Hydrogen in a hard sphere with a rhombic field

In atomic units and without spin, H = ½p² − 1/r + 0.02(x² − y²) in the continuum ball r < 6, with ψ = 0 at its wall. Enclose E, the lowest level with L_z ≡ 0 mod 2, even parity in y and even parity in z. Levels are counted within that sector.

Bounds are rounded outwards (lower ones and floors down, upper ones up). Gaps come from the printed numbers.

Split off U = 0.02(x² − y²), which is at least −0.72 in the ball. The rest separates, and local energies bound its first levels:
level | orbital (m) | at least | with U = −0.72
1 | 1s | −0.4993 | −1.2193
2 | 2s | 0.0127 | −0.7073
3 | 3d (0) | 0.1803 | −0.5397
4 | 3d (2) | 0.1803 | −0.5397
5 | 3s | 0.6317 | −0.0883
6 | 5g (0) | 0.6875 | −0.0325
7 | 5g (2) | 0.6875 | −0.0325
8 | 5g (4) | 0.6875 | −0.0325
9 | 4d (0) | 0.8020 | 0.0820

Try f = (6 − r)Y(0, 0), where Y(ℓ, m) are normalized spherical harmonics with Condon–Shortley signs, taken real and going as cos mφ.
  (x² − y²)Y(0, 0) = r²[(2√15/15)Y(2, 2)], and ⟨r²⟩ = 72/7.
With ⟨½p²⟩ = 5/36 and ⟨1/r⟩ = 5/12, E ≤ 5/36 − 5/12 ≤ −0.2777, and the variance is 0.1013. Temple's bound E ≥ ⟨H⟩ − variance/(ρ − ⟨H⟩) needs a floor ρ under level 2 but above ⟨H⟩, and −0.7073 is too low.

To raise it, replace U by sU − 0.72(1 − s), so that every level rises with s. A floor ρ for one level then stays valid at larger s. There, each negative root of (H − ρ)v = μ(H − ρ)²v in a basis gives a floor ρ + 1/μ for one of the levels below (Lehmann). With 168 polynomials, and each s chosen beforehand from their Ritz values:
s | floor used | new floors, from level 1 | seconds, given the matrices
0.1 | 0.0820 for level 9 | −1.1474, −0.6365, −0.4769, −0.4580, −0.0173, 0.0254, 0.0388, 0.0528 | 0.01
0.15 | 0.0254 for level 6 | −1.1114, −0.6020, −0.4453, −0.4171, 0.0174 | 0.008
0.65 | 0.0174 for level 5 | −0.7526, −0.2870, −0.1199, −0.0075 | 0.008
0.8 | −0.0075 for level 4 | −0.6453, −0.2016, −0.0194 | 0.008
1 | −0.0194 for level 3 | −0.5025, −0.0925 | 0.008
With ρ = −0.0925 as the floor for level 2, the single function f gives about −0.27778 − 0.1013/0.1853, so E ≥ −0.83. Three orthogonal functions, each normalized, do better:
function | row of H | row of H² | coefficient
(6 − r)Y(0, 0) | −0.2778, 0.1283, 0 | 0.1785, 0.0214, 0.0464 | 10
r²(6 − r)Y(2, 2) | 0.1283, 0.2500, 0.2412 | 0.0214, 0.2703, 0.6531 | −3
r²(6 − r)(r − 21/5)Y(2, 2) | 0, 0.2412, 1.0331 | 0.0464, 0.6531, 2.5495 | 1
That mixture has ⟨H⟩ ≈ −33.6421/110 ≈ −0.3058, ⟨H²⟩ ≈ 18.5576/110 ≈ 0.1687 and variance 0.0752, so −0.66 ≤ E ≤ −0.30.

Lehmann's lower bound is Temple's for the best mixture. Here it and Ritz's upper bound use polynomials in r, x, y and z that vanish at the wall, and Δ ≈ 0.410 is the distance to level 2.
degree | functions | Lehmann from −0.0925 | Ritz | gap/Δ | seconds, given the matrices
1 | 1 | −0.83 | −0.27 | 1.4 | 0.003
2 | 2 | −0.74 | −0.39 | 0.85 | 0.003
3 | 5 | −0.67 | −0.47 | 0.49 | 0.003
4 | 8 | −0.561 | −0.497 | 0.16 | 0.003
5 | 14 | −0.5115 | −0.5020 | 0.023 | 0.003
7 | 30 | −0.502488 | −0.502441 | 1.1e-4 | 0.007
9 | 55 | −0.50244277 | −0.50244262 | 3.7e-7 | 0.006
The first floor, −0.7073, is below E itself.

The best function has ⟨x² − y²⟩ ≈ −0.348 (f has 0), and its largest weights are 0.9948 on Y(0, 0), 0.0050 on Y(2, 2), 9.6e-5 on Y(2, 0), 6.1e-5 on Y(4, 4) and 2.1e-6 on Y(4, 0) (uncertified).

Scaling the applied field:
factor | steps in s | level 2's floor before | after | lower | upper
0.1 | 1 | −0.0593 | 0.0115 | −0.499307 | −0.499306
0.3 | 1 | −0.2033 | −0.0473 | −0.499540 | −0.499539
0.7 | 3 | −0.4913 | −0.0422 | −0.500756 | −0.500755
1 | 5 | −0.7073 | −0.0925 | −0.502443 | −0.502442
1.3 | 6 | −0.9233 | −0.1529 | −0.505032 | −0.505031